Moment hierarchy for the spin-1 Heisenberg model on a modulated honeycomb lattice, J = (1, −0.5, 1, 0.2)

Spins 1 sit on an infinite honeycomb lattice with a periodic pattern of couplings. Its 2D cell has six sites (A1 to A4, B1, B2), and B2(−1,1) is B2 shifted by (−1,1) cells. Each cell's nine bonds form four symmetry classes:
class 1, J₁ = 1: A1–A2, A3–A4 (making dimers)
class 2, J₂ = −0.5: B1–B2(−1,1) (making dimers)
class 3, J₃ = 1: A1–B2, A2–B1, A3–B1, A4–B2 (making three-site paths)
class 4, J₄ = 0.2: A1–A3(1,0), A2–A4(0,1) (making dimers)
H = Σ J Sᵢ·Sⱼ counts each bond once, with ħ = 1. Bound the ground-state energy per site, e.

Bounds and proved ranges are rounded outwards (lower ends down, upper ends up), and a tiny safety margin can shift even round values. Gaps and percentages come from the printed numbers.

Let c₁, c₂, c₃, c₄ be the means of ⟨S·S⟩ over each class. Then e = (1/3)c₁ − (1/12)c₂ + (2/3)c₃ + (1/15)c₄. Squares give a first bound. Their four-spin terms cancel by S×S = iS, and an unbonded pair is given its extreme S·S.
Let S be A1's spin, and L₁ the spin of A2, L₃ the spin of B2 and L₄ the spin of A3(1,0). For U = −3.11 S − 0.99 L₁ − L₃ − 0.17 L₄ + iS×(0.99 L₁ + L₃ + 0.17 L₄) and V = 3.11 + S·(0.99 L₁ + L₃ + 0.17 L₄),
  0 ≤ U†·U + V² = 29.0163 + 15.5331 S·L₁ + 15.66 S·L₃ + 3.0855 S·L₄ + 2.9403 L₁² + 5.94 L₁·L₃ + 1.0098 L₁·L₄ + 3L₃² + 1.02 L₃·L₄ + 0.0867 L₄².
On average S·L₁ = c₁, S·L₃ = c₃, S·L₄ = c₄, L₁² = 2, L₁·L₃ ≤ 1, L₁·L₄ ≤ 1, L₃² = 2, L₃·L₄ ≤ 1 and L₄² = 2, so 15.5331 c₁ + 15.66 c₃ + 3.0855 c₄ ≥ −49.0401.
Let S be B1's spin, and L₂ the spin of B2(−1,1) and L₃ the sum over A2, A3. For U = −3.19 S + 0.28 L₂ − 0.96 L₃ + iS×(−0.24 L₂ + L₃) and V = 3.24 + S·(−0.24 L₂ + L₃),
  0 ≤ U†·U + V² = 30.8498 − 5.0648 S·L₂ + 16.0648 S·L₃ + 0.1936 L₂² − 1.4976 L₂·L₃ + 2.9216 L₃².
On average S·L₂ = c₂, S·L₃ = 2c₃, L₂² = 2, L₂·L₃ ≥ −4 and L₃² ≤ 6, so −5.0648 c₂ + 32.1296 c₃ ≥ −54.757.
Multiplying by 0.02146 and 0.01029 and adding gives e ≥ −1.61586 + R, with the remainder R = −0.000007 c₁ − 0.03122 c₂ − 0.00002 c₃ + 0.00046 c₄ (rounded away from zero). Since c₁ ≤ 1, c₂ ≤ 1, c₃ ≤ 1 and c₄ ≥ −2, R ≥ −0.03217. So e ≥ −1.6481.

Any state bounds e from above. These repeat a unit along the given cell vectors, perhaps with commuting or disjoint gates on top, so that interval arithmetic can evaluate them on the infinite lattice.
optimized unit | repeated by | e ≤
24 unentangled spins | (2,−2) (1,1) | −1.0890
twelve spins with 18 commuting gates exp(−iθSᶻSᶻ), one a bond, in local axes | (1,0) (1,−2) | −1.3442
four 6-site clusters | (2,−2) (1,1) | −1.4378
four 6-site clusters joined by twelve 2-site gates | (2,−2) (1,1) | −1.4386

The matrix ⟨P†Q⟩ over any list of operators is positive semidefinite in every state. A ground state averaged over symmetries keeps its energy, so entries can be equated under translations and 4 point operations, and many vanish or coincide by spin symmetries and time reversal. Optimizing over the remaining entries, or moments, is a semidefinite program, whose dual certificate is verified in interval arithmetic. Lists are centred on A1 and B1, with 1 included, and reach is the sum of an operator's sites' distances from the centre, in bonds. For example, with A1, A2, B2 as sites 0 to 2, the matrix's real part, summed over components, includes
P \ Q | S₀ | S₁ | S₂ | iS₀×S₁ | iS₀×S₂
S₀ | 2 | c₁ | c₃ | −c₁ | −c₃
S₁ | c₁ | 2 | ⟨S₁·S₂⟩ | c₁ | 0
S₂ | c₃ | ⟨S₁·S₂⟩ | 2 | 0 | c₃
iS₀×S₁ | −c₁ | c₁ | 0 | 4 − c₁ − ⟨(S₀·S₁)²⟩ | 2⟨S₁·S₂⟩ − Re⟨(S₀·S₁)(S₀·S₂)⟩
iS₀×S₂ | −c₃ | 0 | c₃ | 2⟨S₁·S₂⟩ − Re⟨(S₀·S₁)(S₀·S₂)⟩ | 4 − c₃ − ⟨(S₀·S₂)²⟩

rung | operators added (how many at each centre) | moments | e ≥ | relative gap to −1.4386 | uncertified c₁, c₂, c₃, c₄ | seconds
1 | Sᵢ to reach 1 (4+4) | 9 | −2.3001 | 60% | −2.00, 2.00, −2.00, −2.00 | <0.1
2 | Sᵢ to reach 4 (31+31) | 100 | −2.1893 | 52% | −1.99, 1.85, −1.99, −0.66 | <0.1
3 | Sᵢ·Sⱼ on bonds to reach 5 (21+21) | 191 | −2.1893 | 52% | −1.99, 1.85, −1.99, −0.66 | <0.1
4 | Sᵢ×Sⱼ on bonds to reach 5 (21+21) | 355 | −1.5096 | 4.9% | −1.46, 0.66, −1.43, −0.27 | 0.2
5 | rank-2 SᵢSⱼ on bonds to reach 5 (21+21) | 355 | −1.5096 | 4.9% | −1.46, 0.66, −1.43, −0.27 | 0.2
6 | products of spins two steps apart to reach 2 (27+27) | 768 | −1.4944 | 3.9% | −1.45, 0.60, −1.41, −0.28 | 0.5
7 | three-spin products to reach 3 (36+36) | 1339 | −1.4868 | 3.4% | −1.44, 0.59, −1.41, −0.31 | 1
8 | Sᵢ to reach 6 (64+64); Sᵢ·Sⱼ on bonds to reach 9 (57+57); Sᵢ×Sⱼ on bonds to reach 9 (57+57); rank-2 SᵢSⱼ on bonds to reach 9 (57+57); products of spins two steps apart to reach 4 (81+81); three-spin products to reach 5 (48+48) | 4395 | −1.4796 | 2.8% | −1.43, 0.55, −1.41, −0.28 | 28
Rank 2 is the symmetric traceless part of the tensor product, and pairs two steps apart get all three products. Three-spin products live on connected triples, as Sᵢ(Sⱼ·Sₖ) and Sᵢ·(Sⱼ×Sₖ). The levels of a bond require −c₂ ≥ −1, but rungs 1, 2 and 3 have −2.00, −1.85 and −1.85. Rung 4 has −0.66.

Starting from rung 7's −1.4868, each group of operators is either dropped or extended by one shell, and the extensions' gains were used to choose rung 8:
operators | e ≥ if dropped | next reach (how many) | moments | e ≥ if extended
Sᵢ | −1.5117 | 5 (46+46) | 1620 | −1.4855
Sᵢ·Sⱼ on bonds | −1.4925 | 7 (36+36) | 1504 | −1.4864
Sᵢ×Sⱼ on bonds | −1.5171 | 7 (36+36) | 1669 | −1.4838
rank-2 SᵢSⱼ on bonds | −1.4868 | 7 (36+36) | 1834 | −1.4868
products of spins two steps apart | −1.4912 | 4 (81+81) | 2082 | −1.4843
three-spin products | −1.4944 | 5 (48+48) | 1766 | −1.4859
Dropping Sᵢ×Sⱼ on bonds costs most, 0.0303 or 63% of that rung's gap. Of the extensions that were run, that of Sᵢ×Sⱼ on bonds gains most, 0.003 or 6.2% of that rung's gap.

Rung 8 raises the −1.6481 worked out above to −1.4796, with a separate certificate that isn't printed. So −1.4796 ≤ e ≤ −1.4386, which is 0.3496 to 0.3906 below the unentangled state's −1.0890. Diagonalizing 12 sites with periods (1,0) (1,−2) gives an uncertified −1.4817, which the lower bound rules out for the infinite lattice. Minimizing and maximizing a mean under rung 7 and e ≤ −1.4386 bounds it too.
symmetry-averaged mean | rung 8, uncertified | best trial state | proved range
c₁ | −1.431 | −1.434 | −1.657 to −1.124
c₂ | 0.555 | 0.227 | −0.256 to 0.948
c₃ | −1.406 | −1.409 | not run
c₄ | −0.280 | −0.039 | −0.904 to 0.343
S·S on A1–A4 (2 steps) | 0.858 | not run | ≥ 0.453
S·S on A1–B1 (2 steps) | 0.868 | not run | 0.572 to 0.990
S·S on A1–A3 (3 steps) | −0.838 | not run | −1.232 to −0.330
S·S on A1–B2(0,1) (3 steps) | −0.131 | not run | not run
S·S on A1–A1(1,0) (4 steps) | 0.186 | not run | not run

At other values of J₂, rung 7 and a state with commuting gates, its repeating unit and angles chosen afresh for each row, give these bounds, beside the rung's uncertified means:
J₂ | e ≥ | e ≤ | relative gap | c₁ | c₂ | c₃ | c₄ | S·S on A1–A4
−1.1 | −1.5567 | −1.4250 | 9.2% | −1.45 | 0.78 | −1.37 | −0.26 | 0.85
−0.9 | −1.5314 | −1.3976 | 9.6% | −1.45 | 0.74 | −1.38 | −0.27 | 0.85
−0.7 | −1.5078 | −1.3707 | 10% | −1.44 | 0.67 | −1.39 | −0.29 | 0.85
−0.3 | −1.4695 | −1.3182 | 11% | −1.43 | 0.44 | −1.42 | −0.35 | 0.86
−0.1 | −1.4591 | −1.3194 | 11% | −1.42 | 0.15 | −1.43 | −0.43 | 0.87
0.3 | −1.4862 | −1.3732 | 8.2% | −1.42 | −0.72 | −1.40 | −0.63 | 0.87